Proving Temple's hypothesis for ¹A₁, ³A₁ and ³B₂ in BH₃⁶⁺ (centred triangle, R = 1.25 bohr)

Two electrons move in the continuum around fixed nuclei: B, H(2) and H(3) form an equilateral triangle, at a distance R from H(1) at its centre, where R = 1.25. In atomic units Ĥ = h₁ + h₂ + 1/r₁₂, with h = −∇²/2 − 1/r_H(1) − 5/r_B − 1/r_H(2) − 1/r_H(3). Energies omit the nuclear repulsion, 2·1/1.25 + 5/1.25 + 1/2.165 + 2·5/2.165 ≈ 10.681. The point group is C2v, with H(1) at (0, 0, −0.63), B at (0, 0, 0.63), H(2) at (0, 1.08, −1.25) and H(3) at (0, −1.08, −1.25). In each of the sectors ¹A₁ (totally symmetric), ³A₁ and ³B₂ (transforming like y), the levels are E₀ ≤ E₁ ≤ …, with each multiplet counted once. How much repulsion must a bound on E₁ keep for Temple's inequality to bound E₀?

Bounds are rounded outwards (lower ones and ρ down, upper ones up). Gaps and widths come from the printed numbers, and the gaps are rounded up.

For a normalized ψ of K symmetrized correlated Gaussians, λ = ⟨Ĥ⟩ is an upper bound and r = (Ĥ − λ)ψ is the residual. If λ < ρ ≤ E₁, then (Ĥ − E₀)(Ĥ − ρ) ≥ 0, which gives Temple's E₀ ≥ λ − ‖r‖²/(ρ − λ). Even with half its kinetic energy, h is certified to stay above −30. So with T the electrons' kinetic energy and any s > 0, Ĥ + c ≥ (T + s)/2 for c = 60 + s/2. Dividing the product by Ĥ + c discounts the residual's short wavelengths, and gives the weighted bound E₀ ≥ λ − μ(ρ + c)/(ρ − λ) for a certified μ ≥ 2⟨r|(T + s)⁻¹|r⟩. Both norms are rounded up far enough to cover the rounding of λ.

The states of h below −1.61 are counted by the eigenvalues above 1 of its Birman–Schwinger kernel. Expanding that in 2024 Sturmians, with a bound on the rest, shows that eigenvalue number 28 is at most 0.977, so there are only 27: 12×a₁ + 6×b₂ + 6×b₁ + 3×a₂. Gaussian orbitals |i⟩ approximate those, and 2×b₂ + 2×b₁ + 3×a₁ more, marked °, allow for correlation. Bounds on their residuals prove h ≥ Σ eᵢ|i⟩⟨i| − 1.61(1 − P), where P projects on all 34. These are the main ones used below, with their radius about the centre of charge, their mean inverse distance from each kind of centre (which shows where they sit) and their e:

orbital | √⟨r²⟩ | ⟨1/r_H(1)⟩ | ⟨1/r_B⟩ | ⟨1/r_H(2)⟩ | e
1a₁ | 0.708 | 0.81 | 5.00 | 0.46 | −14.235
2a₁ | 0.921 | 1.56 | 1.13 | 0.69 | −5.721
1b₂ | 1.16 | 0.77 | 1.24 | 0.51 | −4.807
3a₁ | 1.5 | 0.55 | 1.30 | 0.38 | −4.409
4a₁ | 1.5 | 0.97 | 0.85 | 0.84 | −3.799
2b₂ | 1.7 | 0.78 | 0.66 | 0.91 | −3.530
5a₁ | 1.9 | 0.87 | 0.63 | 0.59 | −2.998
3b₂ | 2.4 | 0.49 | 0.62 | 0.38 | −2.507
7a₁ | 2.8 | 0.37 | 0.62 | 0.29 | −2.273
4b₂ | 2.2 | 0.55 | 0.58 | 0.61 | −2.234
8a₁ | 2.5 | 0.62 | 0.56 | 0.56 | −2.214
5b₂ | 3.1 | 0.45 | 0.42 | 0.44 | −1.906
13a₁° | 1.5 | 0.81 | 2.21 | 0.48 | −0.749
14a₁° | 1.6 | 1.96 | 2.38 | 0.58 | −0.604
8b₂° | 1.4 | 0.75 | 2.29 | 0.48 | −0.388
15a₁° | 1.6 | 1.20 | 3.42 | 0.50 | −0.071

Without repulsion a configuration has its bare energy, the sum of its e. A state with an electron outside P is only known to lie above −14.235 − 1.61 = −15.845, a ceiling on every bound from these orbitals. Bazley's projection restores part of the repulsion: by Cauchy–Schwarz, 1/r₁₂ is at least the operator that is (Q r₁₂ Q)⁻¹ on a set Q of configurations and 0 elsewhere, so that replacement lowers every level. A bound is set either by an eigenvalue of the matrix inside Q or by something left outside. Q starts from the lowest two configurations. Each later step adds the lowest one outside if that holds the bound down, and otherwise the one that gains most at that step. The first few give a certificate: with their bare energies D on a diagonal and a rounded matrix M ≥ Q r₁₂ Q, completing squares in D + M⁻¹ − x leaves as many negative ones as there are eigenvalues below x. That is done with the exact M⁻¹ and shown rounded, without terms under 0.0005, and rounding M and x can leave it a little below the table's row for the same configurations. The conclusions use each table's last row, and not these short certificates. Each table also shows how far below λ the two bounds on E₀ fall with that ρ, rounded up.

¹A₁ has 15·16/2 (a₁⊗a₁) + 8·9/2 (b₂⊗b₂) + 8·9/2 (b₁⊗b₁) + 3·4/2 (a₂⊗a₂) = 198 configurations. With K = 128 (29 s), λ = −25.4897272, ‖r‖² = 2.84, s = 20, c = 70 and μ = 1.35×10⁻⁶.

added to Q | its bare energy | ρ set by | ρ | ρ − λ | Temple gap | weighted gap
nothing |  | 1a₁ 2a₁ | −19.956 | 5.5337272 | 0.514 | 0.0000123
(1a₁)² | −14.235 − 14.235 = −28.470 | 1a₁ 2a₁ | −19.956 | 5.5337272 | 0.514 | 0.0000123
1a₁ 2a₁ | −14.235 − 5.721 = −19.956 | Q's matrix | −19.100 | 6.3897272 | 0.445 | 0.0000108
1a₁ 4a₁ | −14.235 − 3.799 = −18.034 | Q's matrix | −19.056 | 6.4337272 | 0.442 | 0.0000107
1a₁ 13a₁° | −14.235 − 0.749 = −14.984 | Q's matrix | −19.046 | 6.4437272 | 0.441 | 0.0000107
1a₁ 8a₁ | −14.235 − 2.214 = −16.449 | Q's matrix | −19.032 | 6.4577272 | 0.440 | 0.0000107
1a₁ 14a₁° | −14.235 − 0.604 = −14.839 | Q's matrix | −19.023 | 6.4667272 | 0.440 | 0.0000107
all 198 |  | Q's matrix | −18.973 | 6.5167272 | 0.436 | 0.0000106

Dropping the repulsion already gives ρ > λ. For the first three, with x = −19.057:

rows of M | rows of M⁻¹, to four decimals | diagonal of D + M⁻¹ − x
0.439  −0.078  −0.051 | 2.3236  0.1873  0.1070 | −7.0894
−0.078  1.187  −0.384 | 0.1873  0.9208  0.2041 | 0.0218
−0.051  −0.384  1.779 | 0.1070  0.2041  0.6092 | 1.6322

The quadratic form is about −7.089(v₁ − 0.026v₂ − 0.015v₃)² + 1.634(v₃ + 0.127v₂)² + 0.0005v₂². Outside Q nothing is below 1a₁ 3a₁ at −18.644, so E₁ ≥ −19.057, against the table's −19.056.

³A₁ has 15·14/2 (a₁⊗a₁) + 8·7/2 (b₂⊗b₂) + 8·7/2 (b₁⊗b₁) + 3·2/2 (a₂⊗a₂) = 164 configurations. With K = 256 (100 s), λ = −19.031436, ‖r‖² = 2.28, s = 20, c = 70 and μ = 7.30×10⁻⁶.

added to Q | its bare energy | ρ set by | ρ | ρ − λ | Temple gap | weighted gap
nothing |  | 1a₁ 3a₁ | −18.644 | 0.387436 | 5.89 | 0.000968
1a₁ 2a₁ | −14.235 − 5.721 = −19.956 | 1a₁ 3a₁ | −18.644 | 0.387436 | 5.89 | 0.000968
1a₁ 3a₁ | −14.235 − 4.409 = −18.644 | 1a₁ 4a₁ | −18.034 | 0.997436 | 2.29 | 0.000381
1a₁ 4a₁ | −14.235 − 3.799 = −18.034 | Q's matrix | −17.760 | 1.271436 | 1.80 | 0.000300
1a₁ 7a₁ | −14.235 − 2.273 = −16.508 | Q's matrix | −17.735 | 1.296436 | 1.76 | 0.000295
1a₁ 13a₁° | −14.235 − 0.749 = −14.984 | Q's matrix | −17.722 | 1.309436 | 1.75 | 0.000292
1a₁ 15a₁° | −14.235 − 0.071 = −14.306 | Q's matrix | −17.708 | 1.323436 | 1.73 | 0.000289
all 164 |  | Q's matrix | −17.666 | 1.365436 | 1.67 | 0.000280

Dropping the repulsion already gives ρ > λ. For the first three, with x = −17.761:

rows of M | rows of M⁻¹, to four decimals | diagonal of D + M⁻¹ − x
1.221  −0.083  −0.360 | 0.8749  0.0634  0.1751 | −1.3201
−0.083  1.140  0.002 | 0.0634  0.8818  0.0117 | −0.0012
−0.360  0.002  1.798 | 0.1751  0.0117  0.5912 | 0.3182

The quadratic form is about −1.320(v₁ − 0.048v₂ − 0.133v₃)² + 0.341(v₃ + 0.059v₂)² + 0.0006v₂². Outside Q nothing is below 1a₁ 5a₁ at −17.233, so E₁ ≥ −17.761, against the table's −17.760.

³B₂ has 15·8 (a₁⊗b₂) + 8·3 (b₁⊗a₂) = 144 configurations. With K = 256 (110 s), λ = −18.004401, ‖r‖² = 2.60, s = 20, c = 70 and μ = 1.20×10⁻⁵.

added to Q | its bare energy | ρ set by | ρ | ρ − λ | Temple gap | weighted gap
nothing |  | 1a₁ 2b₂ | −17.765 | 0.239401 | 10.9 | 0.002619
1a₁ 1b₂ | −14.235 − 4.807 = −19.042 | 1a₁ 2b₂ | −17.765 | 0.239401 | 10.9 | 0.002619
1a₁ 2b₂ | −14.235 − 3.530 = −17.765 | Q's matrix | −17.205 | 0.799401 | 3.26 | 0.000793
1a₁ 4b₂ | −14.235 − 2.234 = −16.469 | Q's matrix | −17.190 | 0.814401 | 3.20 | 0.000779
1a₁ 8b₂° | −14.235 − 0.388 = −14.623 | Q's matrix | −17.175 | 0.829401 | 3.14 | 0.000765
1a₁ 5b₂ | −14.235 − 1.906 = −16.141 | Q's matrix | −17.157 | 0.847401 | 3.07 | 0.000749
1b₂ 4a₁ | −4.807 − 3.799 = −8.606 | Q's matrix | −17.156 | 0.848401 | 3.07 | 0.000748
all 144 |  | Q's matrix | −17.144 | 0.860401 | 3.03 | 0.000738

Dropping the repulsion already gives ρ > λ. For the first three, with x = −17.19:

rows of M | rows of M⁻¹, to four decimals | diagonal of D + M⁻¹ − x
1.090  −0.278  −0.071 | 0.9593  0.1498  0.0568 | −0.8927
−0.278  1.927  −0.387 | 0.1498  0.5612  0.1026 | −0.0138
−0.071  −0.387  2.221 | 0.0568  0.1026  0.4699 | 1.1909

The quadratic form is about 1.191(v₃ + 0.048v₁ + 0.086v₂)² − 0.895(v₁ − 0.162v₂)² + 0.0008v₂². Outside Q nothing is below 1a₁ 3b₂ at −16.742, so E₁ ≥ −17.19.

Below, E₀ is enclosed by λ and the smallest gap. Separate Ritz calculations bound E₁ from above. The width of E₀'s enclosure is given relative to the ionization energy (the ion's ground energy, from a separate trial function, less this level's upper bound: −14.228 + 25.489 = 11.261 for ¹A₁, −14.228 + 19.031 = 4.803 for ³A₁, −14.228 + 18.004 = 3.776 for ³B₂).

sector | leading configurations of E₀ → E₁ (uncertified) | E₀ | width | E₁ | E₁ − E₀
¹A₁ | (1a₁)² (98%) → 1a₁ 2a₁ (95%) | [−25.4897378, −25.4897272] | 0.000094% | [−18.973, −18.932] | [6.516, 6.558]
³A₁ | 1a₁ 2a₁ (97%) → 1a₁ 3a₁ (96%) | [−19.031716, −19.031436] | 0.0058% | [−17.666, −17.632] | [1.365, 1.400]
³B₂ | 1a₁ 1b₂ (94%) → 1a₁ 2b₂ (92%) | [−18.005139, −18.004401] | 0.020% | [−17.144, −17.116] | [0.860, 0.890]

The second Ritz value of ψ's Gaussians, −18.821 in ¹A₁, is above E₁ and would be a false ρ. The lowest triplet is ³A₁, as the same methods give ³B₂ ≥ −18.005139, ³B₁ ≥ −17.928 and ³A₂ ≥ −16.415.